Ground state of 25 particles with the Yukawa repulsion exp(−r)/r on a spherical cap

25 identical classical particles lie on the part z ≥ 1/2 of the sphere ρ² + z² = 1 (ρ is the distance from the z axis). Each of the 300 pairs adds v = exp(−r)/r, with r the straight-line distance. Enclose the lowest energy E₀ over all configurations.

Bounds, including the cost of any other n, are rounded outwards (lower ones down, upper ones up). Gaps come from the printed bounds.

The tangent in r² at r = 1.25 gives v ≥ 0.48705 − 0.16503r² (rounded outwards). All points lie in a ball of squared radius 0.75, so Σ_pairs r² ≤ 468.75, and E₀ ≥ 68.7. A regular 25-gon at ρ = 0.86 has the distances 0.216, 0.428, 0.633, 0.829, 1.011, 1.177, 1.325, 1.452, 1.556, 1.636, 1.69, 1.717. Unrounded, they give v = 3.739, 1.524, 0.8385, 0.5270, 0.3599, 0.2617, 0.2005, 0.1612, 0.1355, 0.1191, 0.1093, 0.1047, so E₀ ≤ 202.1.

The best of 600 numerical descents (point group C1), with its particles grouped by place on the meridian, and with distances and energies from the unrounded positions:
particles | ρ | z | azimuths φ (°) | nearest r | Σv within
1 | 0 | 1 | – | 0.558 | 0
7 | 0.536 | 0.844 | 10 61 113 164 216 267 318 | 0.465 | 15.420245
17 | 0.866 | 0.5 | 0 21 42 64 85 106 127 148 170 191 212 233 254 275 297 318 339 | 0.317 | 74.514712
Pairs between rows add 7.176673 (1 with 2), 6.253950 (1 with 3), 57.530432 (2 with 3). The total, verified and rounded up, gives E₀ ≤ 160.897.

Let K(x, x′) = Σ_m K_m(s, s′) cos m(φ − φ′), s being the place on the meridian. If each K_m is a positive semidefinite form in a few functions of s, then Σ_ij K, with i = j included, is a sum of squares. Subtracting it and sharing the one-body terms among the pairs gives E₀ ≥ 300 min [v − 2K(x, x′) + W(x) + W(x′)] with W = −K(x, x)/24. With functions adapted to the trial configuration above, a semidefinite program picks K at sampled positions, and the minimum is then bounded rigorously on small cells that cover all positions. Its dual, the relaxed optimum, is a pair distribution that no configuration need have. The table gives its (uncertified) particle count and mean z in zones cut midway between the rows above. Gaps are relative to 25a|v′(a)| = 75.4, with a = 0.318 the median nearest distance.
functions for m = 0, 1, … | relaxed optimum | lower bound | gap | seconds
4 2 2 1 | 1.09 at 1, 0.16 at 0.87, 23.75 at 0.5 | 120.0 | 54% | 6.0
5 3 3 2 2 1 1 | 0.45 at 0.99, 4.61 at 0.89, 19.94 at 0.5 | 148.3 | 17% | 7.7
6 5 4 4 3 3 2 2 1 1 1 | 1 at 1, 6.24 at 0.85, 17.76 at 0.5 | 158.77 | 2.8% | 8.3
8 7 6 6 5 5 4 4 3 3 3 2 2 1 1 1 | 1 at 1, 6.97 at 0.84, 17.03 at 0.5 | 160.845 | 0.069% | 14
11 9 9 8 8 7 7 6 6 5 5 5 4 4 3 3 2 2 1 1 1 1 1 | 1 at 1, 7 at 0.84, 17 at 0.5 | 160.855 | 0.056% | 23

A harmonic costs nothing on a thin ring where its own sum vanishes. On the trial's largest row, the unrounded angles give Σ_ij cos m(φ − φ′) = 0, 0, 3×10⁻⁶, 4×10⁻⁸, 0, 0, 0.004, 0, 0, 0.01, 0, 0, 3×10⁻⁷, 5×10⁻⁵ for m = 1 to 14. Most of the best kernel's gap of 0.042 is lost in passing from sampled positions to whole cells.

The number n of particles with z > cos(3π/32) ≈ 0.957 is 1 in the trial and 1 in the best kernel's relaxed optimum. Once n is fixed, pairs with two, one or no particles there can have separate minima. For n = 1 a new kernel gives 24 × 0.536931 + 276 × 0.536127 ≥ 160.857. One more kernel is made for n = 0 and one for n = 2 to 25 together (79 s in all), and each n takes the best bound from any kernel, the earlier ones included:
n | E, at least
0 | 161.427
1 | 160.857
2 | 161.205
3 | 161.582
4 to 25 | 161.946
Every ground state thus has n = 1, and any other n costs at least 0.3 more. In all, 160.857 ≤ E₀ ≤ 160.897, a gap of 0.053% against the tangent's 122%.